Bounds on the charge dispersion of a superconducting island with Josephson energy −2 cos φ − 8 cos 2φ − 3 cos 3φ

A superconducting island has H = 4(n − g)² + V in units of its charging energy e²/2C, with V = −2 cos φ − 8 cos 2φ − 3 cos 3φ. The phase φ has period 2π, and n = −i d/dφ counts Cooper pairs, with no cut-off. The offset charge is g. V has a local minimum of −13.0 at φ = 0; a local minimum of −3.00 at φ = π; local maxima of 8.67 at φ ≈ ±1.39. Bound the charge dispersion, Δ, which is the ground energy at g = ½ minus that at g = 0.

Bounds, including derived ones, are rounded outwards (lower ones down, upper ones up). The relative width of Δ's interval comes from the printed numbers.

Gauging g away makes ψ periodic at g = 0 and antiperiodic at g = ½. Let E₀ be the lowest periodic level, and E₊ and E₋ the lowest even and odd antiperiodic ones, so that Δ = min(E₊, E₋) − E₀. In z = cos φ, V = −12z³ − 16z² + 7z + 8. Each of these states has the sign of a known function G, so μₜ = ∫zᵗ Gψ dφ are moments of a positive measure (Handy and Bessis). Write (H − E)Gh = GR, with primes for d/dz. Then ∫GRψ = 0 for h = zᵗ is their recursion, and their Hankel minors are nonnegative.
For E₀, with G = 1 and μ₀ = 1:
  R = (4z² − 4)h″ + 4zh′ + (−12z³ − 16z² + 7z + 8 − E)h
  −12μₜ₊₃ − 16μₜ₊₂ + 7μₜ₊₁ + [4(t² + 2) − E]μₜ − 4t(t − 1)μₜ₋₂ = 0
  μ₃ = (8 − E + 7μ₁ − 16μ₂)/12
  μ₄ = (−32 + 4E + 8μ₁ − 3Eμ₁ + 85μ₂)/36
  μ₅ = (392 − 85E + 19μ₁ + 48Eμ₁ − 832μ₂ − 36Eμ₂)/432
  μ₂μ₄ − μ₃² = (−64 + 16E − E² − 112μ₁ + 14Eμ₁ + 128μ₂ − 16Eμ₂ − 49μ₁² + 256μ₁μ₂ − 12Eμ₁μ₂ + 84μ₂²)/144 ≥ 0
For E₊, with G = cos(φ/2) and μ₀ = 1:
  R = (4z² − 4)h″ + (8z − 4)h′ + (−12z³ − 16z² + 7z + 9 − E)h
  −12μₜ₊₃ − 16μₜ₊₂ + 7μₜ₊₁ + [(4t² + 4t + 9) − E]μₜ − 4tμₜ₋₁ − 4t(t − 1)μₜ₋₂ = 0
  μ₃ = (9 − E + 7μ₁ − 16μ₂)/12
  μ₄ = (−48 + 4E + 23μ₁ − 3Eμ₁ + 85μ₂)/36
  μ₅ = (669 − 85E − 509μ₁ + 48Eμ₁ − 508μ₂ − 36Eμ₂)/432
  μ₂μ₄ − μ₃² = (−81 + 18E − E² − 126μ₁ + 14Eμ₁ + 96μ₂ − 16Eμ₂ − 49μ₁² + 316μ₁μ₂ − 12Eμ₁μ₂ + 84μ₂²)/144 ≥ 0
For E₋, with G = sin(φ/2) and μ₀ = 1:
  R = (4z² − 4)h″ + (8z + 4)h′ + (−12z³ − 16z² + 7z + 9 − E)h
  −12μₜ₊₃ − 16μₜ₊₂ + 7μₜ₊₁ + [(4t² + 4t + 9) − E]μₜ + 4tμₜ₋₁ − 4t(t − 1)μₜ₋₂ = 0
  μ₃ = (9 − E + 7μ₁ − 16μ₂)/12
  μ₄ = (−24 + 4E + 23μ₁ − 3Eμ₁ + 85μ₂)/36
  μ₅ = (285 − 85E + 67μ₁ + 48Eμ₁ − 508μ₂ − 36Eμ₂)/432
  μ₂μ₄ − μ₃² = (−81 + 18E − E² − 126μ₁ + 14Eμ₁ + 192μ₂ − 16Eμ₂ − 49μ₁² + 316μ₁μ₂ − 12Eμ₁μ₂ + 84μ₂²)/144 ≥ 0

An h with R > 0 contradicts this, and so excludes E. For G = 1 and E = −4.2,
  h = z⁵ + z⁴ + z³ + 2.4z² + z + 1.66
  h′ = 5z⁴ + 4z³ + 3z² + 4.8z + 1
  h″ = 20z³ + 12z² + 6z + 4.8
  R = −12z⁸ − 28z⁷ − 21z⁶ + 74.4z⁵ + 32.8z⁴ − 50.92z³ + 0.12z² + 3.82z + 1.052
R is positive for −1 < z < 1. As h > 0 too, the local energy E + R/h exceeds E, and E₀ > −4.2 (Barta).
For G = 1 and E = −3.3,
  h = −z⁵ − 2z⁴ − 2z³ − 2z² − 2.6z − 1.37
  h′ = −5z⁴ − 8z³ − 6z² − 4z − 2.6
  h″ = −20z³ − 24z² − 12z − 4
  R = 12z⁸ + 40z⁷ + 49z⁶ − 69.3z⁵ − 101.4z⁴ + 29.44z³ + 45.12z² − 1.37z + 0.519
R is positive for −1 < z < 1, with minimum 0.17 at z ≈ 0.906. Here h changes sign at z ≈ −0.831. Kept only where h < 0, so that hR < 0, the test function is a trial state of energy below E, so E₀ < −3.3.
For G = cos(φ/2) and E = −3.752,
  h = z⁷ + z⁶ + 1.5z⁵ + 4.4z⁴ + 7z³ + 9.9z² + 8.58z + 9.04
  h′ = 7z⁶ + 6z⁵ + 7.5z⁴ + 17.6z³ + 21z² + 19.8z + 8.58
  h″ = 42z⁵ + 30z⁴ + 30z³ + 52.8z² + 42z + 19.8
  R = −12z¹⁰ − 28z⁹ − 27z⁸ + 166.952z⁷ + 8.852z⁶ − 192.872z⁵ + 45.7488z⁴ + 58.404z³ − 15.9352z² − 5.86784z + 1.75808
R is positive for −1 < z < 1. Also h > 0, so E₊ > −3.752.
For G = cos(φ/2) and E = −3.73,
  h = −z⁷ − z⁶ − 2z⁵ − 4.3z⁴ − 7.6z³ − 10.2z² − 9.5z − 9.365
  h′ = −7z⁶ − 6z⁵ − 10z⁴ − 17.2z³ − 22.8z² − 20.4z − 9.5
  h″ = −42z⁵ − 30z⁴ − 40z³ − 51.6z² − 45.6z − 20.4
  R = 12z¹⁰ + 28z⁹ + 33z⁸ − 160.13z⁷ − 6.73z⁶ + 140.44z⁵ − 14.739z⁴ − 39.768z³ + 6.294z² + 1.51z + 0.38355
R is positive for −1 < z < 1, with minimum 0.018 at z ≈ 0.955. Here h < 0, so the local energy E + R/h is below E, and E₊ < −3.73.
Together these prove only E₊ − E₀ < 0.47. The table has the best bounds found as more moments are used, each with an exactly checked h. Diagonalization guides the search for E.

moments up to | E₀ | E₊ | E₋ | Δ | seconds
z⁴ | [−11.5, 8.2] | [−10.9, 7.1] | [−7.7, 3.2] | ≤ 14.7 | 0.1
z⁶ | [−5.8, 0.4] | [−5.2, −2.2] | [0.65, 1.10] | ≤ 3.6 | 0.1
z⁸ | [−4.07, −3.45] | [−3.89, −3.61] | [0.854, 0.8668] | ≤ 0.46 | 0.1
z¹⁰ | [−3.796, −3.755] | [−3.749, −3.733] | [0.8613, 0.8648] | [0.006, 0.063] | 0.1
z¹² | [−3.7766, −3.7747] | [−3.74083, −3.74022] | [0.863229, 0.863298] | [0.03387, 0.03638] | 0.2
z¹⁶ | [−3.7756698, −3.7756684] | [−3.74050747, −3.74050707] | [0.86326879, 0.86326886] | [0.03516093, 0.03516273] | 0.3

The last interval for Δ has a width of 5.1×10⁻⁵ times its midpoint. At g = ½ the ground state is even about φ = 0 in this gauge, and the first excitation energy lies in [4.60377586, 4.60377633].

The same method gives Δ as the capacitance is scaled, with V and the unit of energy kept.

factor | Δ
0.5 | [0.59935, 0.59983]
1 | [0.03516093, 0.03516273]
2 | [0.000383063, 0.000383075]
3 | [0.00001150951, 0.00001150974]